Casimir bounds for Ni₆ as a centred wheel with 5 spokes

All 6 sites are Ni²⁺ (s = 1). H = Σ J Sᵢ·Sⱼ over 10 bonds (model values, cm⁻¹):
J = 20 on 1–6, 2–6, 3–6, 4–6, 5–6
J = 12 on 1–2, 1–5, 2–3, 3–4, 4–5
Bound E₀, the lowest of its 729 energies, by splitting H into solvable pieces.

Bounds are rounded outwards (lower ones down, upper ones up). Gaps, the slack and its shares come from the printed numbers.

If H is a sum of pieces, E₀ is at least the sum of their lowest eigenvalues. S(A) sums the spins on the sites A, so S(A)² = Σ s(s+1) + 2Σ Sᵢ·Sⱼ. Two such spins of sizes a and b, coupled to c (written a ⊗ b → c), have S(A)·S(B) = [c(c+1) − a(a+1) − b(b+1)]/2. Images are under the 10 symmetries generated by (2 5)(3 4) and (1 2 3 4 5).

Minimizing each bond, E₀ ≥ −5×12×1×(1 + 1) − 5×20×1×(1 + 1) = −320. That would need S₆·S(1…5) = −5×2 = −10, below its minimum −6.

A star is a site with some of its neighbours. A linear program shares the couplings among stars:
  14 S₆·S(1…5) ≥ −14×1×(5 + 1) = −84
  6 S₁·S(2,5,6) ≥ −6×1×(3 + 1) = −24; likewise S₂·S(1,3,6), S₃·S(2,4,6), S₄·S(3,5,6) and S₅·S(1,4,6)
Pairs in several pieces get their full J: 2×6 = 12 on 1–2; 14 + 6 = 20 on 1–6 (and pairs equivalent by symmetry). So E₀ ≥ −84 − 5×24 = −204. No weights do better: ⟨Sᵢ·Sⱼ⟩ = −1.4 on 1–2, 1–5, 2–3, 3–4, 4–5; −1.2 on 1–6, 2–6, 3–6, 4–6, 5–6 obeys all such inequalities at this energy. But it makes S(1,2,6)² = 6 + 2×(−1.4 − 2×1.2) = −1.6, below its minimum 0.

Adding triangles:
  S₁·S(2,5) ≥ −1×(2 + 1) = −3; likewise S₂·S(1,3), S₃·S(2,4), S₄·S(3,5) and S₅·S(1,4)
  5 S(1,2,6)² ≥ 0; likewise S(1,5,6)², S(2,3,6)², S(3,4,6)² and S(4,5,6)²
Pairs in several pieces get their full J: 10 + 2×1 = 12 on 1–2; 2×10 = 20 on 1–6 (and pairs equivalent by symmetry). Subtract the squares' s(s+1) terms, 75×2 = 150. So E₀ ≥ −5×3 − 150 = −165. Bicliques such as S(1,3)·S(2,6) gain nothing.

S(A)², S(B)² and S(A)·S(B) commute, so mixed pieces are solvable too, bonded or not:
  20 S₆·S(1…5) + 4.8 S(1…5)² is least at 1 ⊗ 2 → 1: 20×(−3) + 4.8×6 = −31.2
  −4.8 S₁·S(3,4) + 1.2 S(3,4)² is least at 1 ⊗ 2 → 3: −4.8×2 + 1.2×6 = −2.4 [5 images]
Pairs in several pieces get their full J: 9.6 + 2.4 = 12 on 1–2; 9.6 − 2×4.8 = 0 on 1–3 (and pairs equivalent by symmetry). Subtract the squares' s(s+1) terms, 36×2 = 72. So E₀ ≥ −31.2 − 5×2.4 − 72 = −115.2.

Any state's mean energy bounds E₀ from above. A collinear state with 2, 3, 5 down frustrates 1–6, 2–3, 4–6 and gives −3×20 − 4×12 + 12 + 2×20 = −56. In a coupled state Sᵢ acts as gᵢS(A) (projection theorem), with g = 1 at first. Joining A to B adds the energy K times the product S(A)·S(B), where K = Σ J gᵢgⱼ over the bonds between them:
  Align S(2,4) to 2: g = 1/2.
  Align S(3,6) to 2: g = 1/2, inner bonds 20×1 = 20.
  S₁ with S₅, 1 ⊗ 1 → 0: product (0 − 2 − 2)/2 = −2, K = 12, energy −24.
  S(2,4) with S(3,6), 2 ⊗ 2 → 0: product (0 − 6 − 6)/2 = −6, K = 2×12×(1/2)×(1/2) + 2×20×(1/2)×(1/2) = 16, energy −96.
So E₀ ≤ 20 − 24 − 96 = −100, with S = 0.

method | certified E₀ | relative gap to −107.04
10 bonds | ≥ −320.00 | 199%
+ 46 stars | ≥ −204.00 | 91%
+ 5 triangles | ≥ −165.00 | 54%
+ 5 bicliques | ≥ −165.00 | 54%
6 pieces as above | ≥ −115.20 | 7.6%
SDP, ⟨O†O⟩ ≥ 0 for O linear in the spins (3 moments, <0.1 s) | ≥ −143.15 | 34%
SDP, O quadratic (21 moments, <0.1 s) | ≥ −113.06 | 5.6%
collinear | ≤ −56.00 | 48%
coupled | ≤ −100.00 | 6.6%
diagonalization (blocks ≤ 40, <0.1 s) | −107.05 to −107.04 | 0

Uncertified ⟨Sᵢ·Sⱼ⟩, averaged over images, in one of the degenerate ground states (coupled state in brackets): −0.784 (−1.000) on 1–2, −0.600 (−0.400) on 1–6. The last split's slack, −107.04 + 115.2 = 8.16, divides among its pieces by how far their means in that state (from unrounded correlations) exceed their minima:
piece | mean | minimum | share with images
−4.8 S₁·S(3,4) + 1.2 S(3,4)² | −0.77 | −2.4 | 100%
20 S₆·S(1…5) + 4.8 S(1…5)² | −31.2 | −31.2 | 0%

Diagonalization finds S = 1 for the ground state, not the coupled state's 0. It puts other total spins, led by 0, above −106.81, so at least 0.23 cm⁻¹ higher.